3-state Potts model on the tetragonal lattice of chains, with J₁, J₂, J₃, J₃′ and J₅

The infinite tetragonal lattice of chains consists of the integer points (x, y, z), with metric R² = 3x² + 3y² + z². Each site has one of 3 colours s, and H = Σ J δ(sᵢ, sⱼ), counting each pair once, with couplings labelled by symmetry class.

class | R² | example | pairs per site
1 | 1 | (0,0,0) to (0,0,1) | 1
2 | 3 | (0,0,0) to (1,0,0) | 2
3 | 4 | (0,0,0) to (1,0,1), Δz = ±1 | 4
3′ | 4 | (0,0,0) to (0,0,2), Δz = ±2 | 1
5 | 7 | (0,0,0) to (1,0,2), Δz = ±2 | 4

Bound the ground-state energy per site, E₀, for (J₁, J₂, J₃, J₃′, J₅) = (5, 3, 3, 2, 2), (−6, 2, 3, 2, −1), (5, 2, 1, 1, 2) and (10, 2, 1, 3, 2).

With spatial averages P = ⟨δ(sᵢ, sⱼ)⟩, the energy per site is E = J₁P₁ + 2J₂P₂ + 4J₃P₃ + J₃′P₃′ + 4J₅P₅. An inequality that holds in every state of a small cluster can be averaged over all the cluster's symmetry images. That makes it a linear constraint on these moments in any configuration, periodic or not. Below, a, b, c, … are the values on a cluster's sites, in order, and brackets give the classes of their pairs. Each step adds a constraint that the last optimum violates, and minimizes E again. The steps were picked from a wider search, with the final certificate known.

For (5, 3, 3, 2, 2), E = 5P₁ + 6P₂ + 12P₃ + 2P₃′ + 8P₅. Term by term, E ≥ 0 at the moments (P₁, P₂, P₃, P₃′, P₅) = (0, 0, 0, 0, 0).
On the parallelogram a (0,0,−1), b (0,0,0), c (1,0,0), d (1,0,1) [ab, cd in class 1; bc in 2; ac, bd in 3; ad in 5], unit weights give ⟨Σ N²⟩ = 4 + 4P₁ + 2P₂ + 4P₃ + 2P₅ ≥ 4+1+1, or L₁ = −1 + 2P₁ + P₂ + 2P₃ + P₅ ≥ 0. Here N is the total weight of the sites of one colour, and 3 integers with a given sum have the least Σ N² when as equal as possible. It was −1 at the last optimum; now linear programming gives E ≥ 5/2 at (1/2, 0, 0, 0, 0).
On the 4-site cluster a (0,0,0), b (1,0,0), c (0,0,1), d (1,0,2) [ac in 1; ab in 2; bc, cd in 3; bd in 3′; ad in 5], unit weights give ⟨Σ N²⟩ = 4 + 2P₁ + 2P₂ + 4P₃ + 2P₃′ + 2P₅ ≥ 4+1+1, or L₂ = −1 + P₁ + P₂ + 2P₃ + P₃′ + P₅ ≥ 0. It was −1/2; now E ≥ 7/2 at (1/2, 0, 0, 1/2, 0).
On a (0,0,0), b (1,0,0), c (0,0,1), d (1,0,1), e (0,0,2), with [ab] for δ(a, b), add these lines, whose means follow the arrows:
  2[bd] + [ac] + [ce] → 4P₁
  2([ab] + [cd]) → 4P₂
  2([ad] + [bc] + [de]) → 6P₃
  [ae] → P₃′
  2[be] → 2P₅
Over 3⁵ states the least sum is 3, so L₃ = −3 + 4P₁ + 4P₂ + 6P₃ + P₃′ + 2P₅ ≥ 0. It was −1/2; now E ≥ 4 at (2/3, 0, 0, 1/3, 0).
On the rectangle a (0,0,0), b (1,0,0), c (0,0,2), d (1,0,2) [ab, cd in 2; ac, bd in 3′; ad, bc in 5], unit weights give ⟨Σ N²⟩ = 4 + 4P₂ + 4P₃′ + 4P₅ ≥ 4+1+1, or L₄ = −1 + 2P₂ + 2P₃′ + 2P₅ ≥ 0. It was −1/3; now E ≥ 33/8 at (5/8, 0, 0, 1/2, 0).
On a (0,0,0), b (1,0,0), c (0,0,1), d (0,0,2), e (1,0,2), add:
  [ac] + [cd] → 2P₁
  2([ab] + [de]) → 4P₂
  2([bc] + [ce]) → 4P₃
  2[be] + [ad] → 3P₃′
  2([ae] + [bd]) → 4P₅
Over 3⁵ states the least sum is 3, so L₅ = −3 + 2P₁ + 4P₂ + 4P₃ + 3P₃′ + 4P₅ ≥ 0. It was −1/4; now E ≥ 21/5 at (3/5, 0, 0, 3/5, 0).
On a (0,0,0), b (1,0,0), c (0,0,1), d (1,0,1), e (0,0,2), f (1,0,2), add:
  [ac] + [bd] + [ce] + [df] → 4P₁
  2([ab] + [cd] + [ef]) → 6P₂
  2([ad] + [bc] + [cf] + [de]) → 8P₃
  [ae] + [bf] → 2P₃′
  2([af] + [be]) → 4P₅
Over 3⁶ states the least sum is 4, so L₆ = −2 + 2P₁ + 3P₂ + 4P₃ + P₃′ + 2P₅ ≥ 0. It was −1/5; now E ≥ 13/3 at (1/3, 1/3, 0, 1/3, 0).
The certificate is E − 13/3 = (1/3)L₂ + (2/3)L₃ + L₆ + (10/3)P₃ + (13/3)P₅, in which no term is negative. From above, a search of periodic cells suggests colour 1 where 3x + 3y + 2z ≡ 0, 2 mod 6; colour 2 for 1, 4; otherwise colour 3 (6-site cell). Per cell 2 of 6, 4 of 12, 0 of 24, 2 of 6 and 0 of 24 pairs are alike, which matches the optimum, so E₀ = 13/3.
Relative to the ordering energy (a uniformly random configuration’s energy minus this one’s), 11 − 13/3 = 20/3, the gap went 65%, 28%, 13%, 5.0%, 3.1%, 2.0%, 0, and dropping one constraint reopens it to 2.0% (L₆). Dropping just L₂ or L₃ costs nothing. For general couplings the multipliers are (J₁ − 4J₂ + 4J₃′)/3 on L₂, (2J₁ − 2J₂ − J₃′)/3 on L₃, 2J₂ − J₁ on L₆, (12J₃ − 2J₁ − 4J₂ − 2J₃′)/3 on P₃ and (J₁ − 4J₂ − 2J₃′ + 12J₅)/3 on P₅. Varying J₃′ alone, the proof holds for 7/4 ≤ J₃′ ≤ 4. Below 7/4 the structure is beaten by colour 1 at (0,0,0); colour 2 at (0,0,1); otherwise colour 3, with periods (0,0,2), (1,1,0), (1,−1,0) (4-site cell), with moments (1/2, 0, 0, 1, 0).

For (−6, 2, 3, 2, −1), E = −6P₁ + 4P₂ + 12P₃ + 2P₃′ − 4P₅. With L₁ to L₆, E ≥ −10 at (1, 0, 0, 0, 1).
On (0,0,0), (0,0,1), (1,0,2) [ab in 1; bc in 3; ac in 5], weights −1, 1, 1 give ⟨Σ N²⟩ = 3 − 2P₁ + 2P₃ − 2P₅ ≥ 1, or L₇ = 1 − P₁ + P₃ − P₅ ≥ 0. It was −1; now E ≥ −5 at (1, 0, 0, 1/2, 0).
The certificate is E + 5 = L₄ + 6L₇ + 2P₂ + 6P₃. Take colour 1 where 3x + 3y + z ≡ 0, 1 mod 6; colour 2 for 4, 5; otherwise colour 3 (6-site cell). Per cell 3 of 6, 0 of 12, 0 of 24, 0 of 6 and 12 of 24 pairs are alike, and the moments are (1/2, 0, 0, 0, 1/2), so E₀ = −5.
Relative to the ordering energy, 8/3 + 5 = 23/3, the gap went 65%, 0, and dropping one constraint reopens it to 4.3% (L₄) or 65% (L₇). The simpler choice of colour 1 where x + y ≡ 0 mod 2; otherwise colour 2 (2-site cell) has moments (1, 0, 0, 1, 0), so the certificate's nonzero term is L₄ = 1, and it lies 1 above the lower bound.

For (5, 2, 1, 1, 2), E = 5P₁ + 4P₂ + 4P₃ + P₃′ + 8P₅. With L₁ to L₇, E ≥ 5/2 at (0, 0, 1/2, 1/2, 0).
On the sites of L₃, add:
  2([ac] + [bd] + [ce]) → 6P₁
  2([ab] + [cd]) → 4P₂
  2[bc] + [ad] + [de] → 4P₃
  [ae] → P₃′
  2[be] → 2P₅
Over 3⁵ states the least sum is 3, so L₈ = −3 + 6P₁ + 4P₂ + 4P₃ + P₃′ + 2P₅ ≥ 0. It was −1/2; now E ≥ 11/4 at (1/4, 0, 1/4, 1/2, 0).
The certificate is E − 11/4 = (1/5)L₃ + (1/20)L₄ + (7/10)L₈ + (3/10)P₂ + (61/10)P₅. Take colour 1 where 6x + 6y + z ≡ 0, 1, 3, 10 mod 12; colour 2 for 2, 4, 5, 7; otherwise colour 3 (12-site cell). Per cell 3 of 12, 0 of 24, 12 of 48, 6 of 12 and 0 of 48 pairs are alike, which matches the optimum, so E₀ = 11/4.
Relative to the ordering energy, 22/3 − 11/4 = 55/12, the gap went 5.5%, 0, and dropping one constraint reopens it to 5.5% (L₈). Dropping just L₃ or L₄ costs nothing. As P₃′ = 1/2 + (1/2)L₄ − P₂ − P₅, any configuration within ε of E₀ has 1/2 − (10/3)ε ≤ P₃′ ≤ 1/2 + 10ε.

For (10, 2, 1, 3, 2), E = 10P₁ + 4P₂ + 4P₃ + 3P₃′ + 8P₅. With L₁ to L₈, E ≥ 3 at (0, 1/2, 1/4, 0, 0).
On a (0,0,0), b (1,0,0), c (0,0,1), d (0,0,2) [ac, cd in 1; ab in 2; bc in 3; ad in 3′; bd in 5], unit weights give ⟨Σ N²⟩ = 4 + 4P₁ + 2P₂ + 2P₃ + 2P₃′ + 2P₅ ≥ 4+1+1, or L₉ = −1 + 2P₁ + P₂ + P₃ + P₃′ + P₅ ≥ 0. It was −1/4; now E ≥ 11/3 at (0, 1/6, 1/2, 1/3, 0).
The certificate is E − 11/3 = (1/3)L₈ + (8/3)L₉ + (8/3)P₁ + (14/3)P₅. Take colour 1 where 3x + 3y + z ≡ 0, 3 mod 6; colour 2 for 1, 5; otherwise colour 3 (6-site cell). Per cell 0 of 6, 4 of 12, 8 of 24, 2 of 6 and 0 of 24 pairs are alike, and the moments are (0, 1/3, 1/3, 1/3, 0), so E₀ = 11/3.
Relative to the ordering energy, 29/3 − 11/3 = 6, the gap went 11%, 0, and dropping one constraint reopens it to 2.8% (L₈) or 11% (L₉). The simpler choice of colour 1 where z ≡ 0 mod 3; colour 2 for 2; otherwise colour 3 (3-site cell) has moments (0, 1, 0, 0, 0), so the certificate's nonzero term is L₈ = 1, and it lies (1/3)·1 = 1/3 above the lower bound.

The searches whose results were kept took 0.9 s.